Overlapping pair projectors on a graph of six sites and eight bonds

Each site has d states, and Pᵢⱼ projects two sites on the pair state (i,j) = Σₖ|kk⟩/√d. Enclose the lowest eigenvalue E₀ of
  (a) H = −P₁₂ − P₁₃ − P₁₄ − P₂₃ − P₂₄ − P₃₄ − 3P₄₅ − 2P₅₆, with d = 3
  (b) H = −4P₁₂ − 4P₁₃ − P₁₄ − 4P₂₃ − P₂₄ − P₃₄ − 2P₄₅ − 4P₅₆, with d = 4
  (c) H = −4P₁₂ − 4P₁₃ − 4P₁₄ − 4P₂₃ − 4P₂₄ − 4P₃₄ − 4P₄₅ − 3P₅₆, with d = 3

Bounds, including intermediate ones, are rounded outwards (lower ones down, upper ones up). Percentages come from the rounded numbers as printed.

(a) Giving each term its own lowest eigenvalue, E₀ ≥ −11. Two projectors that share a site obey PP′P = P/d², so their ranges overlap by 1/d. Divide each bond's coupling into weights w for its two ends. Around one site, Σ wP is then at most the top eigenvalue of the Gram matrix with diagonal w and other entries √(ww′)/d. That matrix is diagonal plus rank one, so a number λ, no less than any w, is at least that eigenvalue if Σ w/(dλ − (d − 1)w) ≤ 1. Split −H into the left sides of
  (1/2)P₁₂ + (1/2)P₁₃ + (1/2)P₁₄ ≤ 5/6, as 0.5/1.5 + 0.5/1.5 + 0.5/1.5 = 1
  (1/2)P₁₂ + (1/2)P₂₃ + (1/2)P₂₄ ≤ 5/6, as 0.5/1.5 + 0.5/1.5 + 0.5/1.5 = 1
  (1/2)P₁₃ + (1/2)P₂₃ + (1/2)P₃₄ ≤ 5/6, as 0.5/1.5 + 0.5/1.5 + 0.5/1.5 = 1
  (1/2)P₁₄ + (1/2)P₂₄ + (1/2)P₃₄ + P₄₅ ≤ 1.34, as 0.5/3.02 + 0.5/3.02 + 0.5/3.02 + 1/2.02 ≤ 0.9918
  2P₄₅ + 2P₅₆ ≤ 8/3, as 2/4 + 2/4 = 1
So E₀ ≥ −488/75 ≥ −6.5067.

For an upper bound, take a + b + c with a = (1,2)(3,4)(5,6), b = (1,2)(3,6)(4,5), c = (1,3)(2,4)(5,6). Two such products, drawn together, form loops, and overlap by d^(loops − pairs). Pᵢⱼ multiplies that by 1 if i and j are an odd number of steps apart on a loop, by 1/d if an even number, and by 1/d² if on different loops. So
  ⟨a|H|a⟩ = −(4 + 7/9) = −43/9
  ⟨a|b⟩ = 1/3, ⟨a|H|b⟩ = −(1/3)(7 + 4/9) = −67/27
  ⟨a|c⟩ = 1/3, ⟨a|H|c⟩ = −(1/3)(6 + 2/3 + 3/9) = −7/3
  ⟨b|H|b⟩ = −(4 + 7/9) = −43/9
  ⟨b|c⟩ = 1/9, ⟨b|H|c⟩ = −(1/9)(9 + 2/3) = −29/27
  ⟨c|H|c⟩ = −(4 + 7/9) = −43/9
and ⟨H⟩ = [−43/9 + 2·(−67/27) + 2·(−7/3) − 43/9 + 2·(−29/27) − 43/9]/[1 + 2·(1/3) + 2·(1/3) + 1 + 2·(1/9) + 1] = −235/41 ≤ −5.7317.

Hence −6.5067 ≤ E₀ ≤ −5.7317, a gap of 17% of the trial energy's depth below the spectrum's mean (at −11/9). Numerically (uncertified) E₀ ≈ −6.2053, so the upper bound has 61% of the slack.

(b) Term by term, E₀ ≥ −21. Split −H into the left sides of
  2P₁₂ + 2P₁₃ + P₁₄ ≤ 2.66, as 2/4.64 + 2/4.64 + 1/7.64 ≤ 0.9930
  2P₁₂ + 2P₂₃ + P₂₄ ≤ 2.66, as 2/4.64 + 2/4.64 + 1/7.64 ≤ 0.9930
  2P₁₃ + 2P₂₃ + P₃₄ ≤ 2.66, as 2/4.64 + 2/4.64 + 1/7.64 ≤ 0.9930
  2P₄₅ + 4P₅₆ ≤ 4.23, as 2/10.92 + 4/4.92 ≤ 0.9962
So E₀ ≥ −12.21.

For an upper bound, take a + b + c with a = (1,2)(3,4)(5,6), b = (1,3)(2,4)(5,6), c = (1,4)(2,3)(5,6). So
  ⟨a|H|a⟩ = −(9 + 12/16) = −39/4
  ⟨a|b⟩ = 1/4, ⟨a|H|b⟩ = −(1/4)(14 + 5/4 + 2/16) = −123/32
  ⟨a|c⟩ = 1/4, ⟨a|H|c⟩ = −(1/4)(14 + 5/4 + 2/16) = −123/32
  ⟨b|H|b⟩ = −(9 + 12/16) = −39/4
  ⟨b|c⟩ = 1/4, ⟨b|H|c⟩ = −(1/4)(14 + 5/4 + 2/16) = −123/32
  ⟨c|H|c⟩ = −(9 + 12/16) = −39/4
and ⟨H⟩ = [−39/4 + 2·(−123/32) + 2·(−123/32) − 39/4 + 2·(−123/32) − 39/4]/[1 + 2·(1/4) + 2·(1/4) + 1 + 2·(1/4) + 1] = −93/8 = −11.625.

Hence −12.21 ≤ E₀ ≤ −11.625, a gap of 5.7% of the trial energy's depth below the spectrum's mean (at −21/16). Numerically E₀ ≈ −11.6884, so the lower bound has 89% of the slack.

(c) Term by term, E₀ ≥ −31. Split −H into the left sides of
  2P₁₂ + 2P₁₃ + 2P₁₄ ≤ 10/3, as 2/6 + 2/6 + 2/6 = 1
  2P₁₂ + 2P₂₃ + 2P₂₄ ≤ 10/3, as 2/6 + 2/6 + 2/6 = 1
  2P₁₃ + 2P₂₃ + 2P₃₄ ≤ 10/3, as 2/6 + 2/6 + 2/6 = 1
  2P₁₄ + 2P₂₄ + 2P₃₄ + 2P₄₅ ≤ 4, as 2/8 + 2/8 + 2/8 + 2/8 = 1
  2P₄₅ + 3P₅₆ ≤ 3.46, as 2/6.38 + 3/4.38 ≤ 0.9985
So E₀ ≥ −17.46.

For an upper bound, take a + b + c with a = (1,2)(3,4)(5,6), b = (1,3)(2,4)(5,6), c = (1,4)(2,3)(5,6). So
  ⟨a|H|a⟩ = −(11 + 20/9) = −119/9
  ⟨a|b⟩ = 1/3, ⟨a|H|b⟩ = −(1/3)(19 + 8/3 + 4/9) = −199/27
  ⟨a|c⟩ = 1/3, ⟨a|H|c⟩ = −(1/3)(19 + 8/3 + 4/9) = −199/27
  ⟨b|H|b⟩ = −(11 + 20/9) = −119/9
  ⟨b|c⟩ = 1/3, ⟨b|H|c⟩ = −(1/3)(19 + 8/3 + 4/9) = −199/27
  ⟨c|H|c⟩ = −(11 + 20/9) = −119/9
and ⟨H⟩ = [−119/9 + 2·(−199/27) + 2·(−199/27) − 119/9 + 2·(−199/27) − 119/9]/[1 + 2·(1/3) + 2·(1/3) + 1 + 2·(1/3) + 1] = −151/9 ≤ −16.7777.

Hence −17.46 ≤ E₀ ≤ −16.7777, a gap of 5.1% of the trial energy's depth below the spectrum's mean (at −31/9). Numerically E₀ ≈ −17.0514, so the lower bound has 60% of the slack.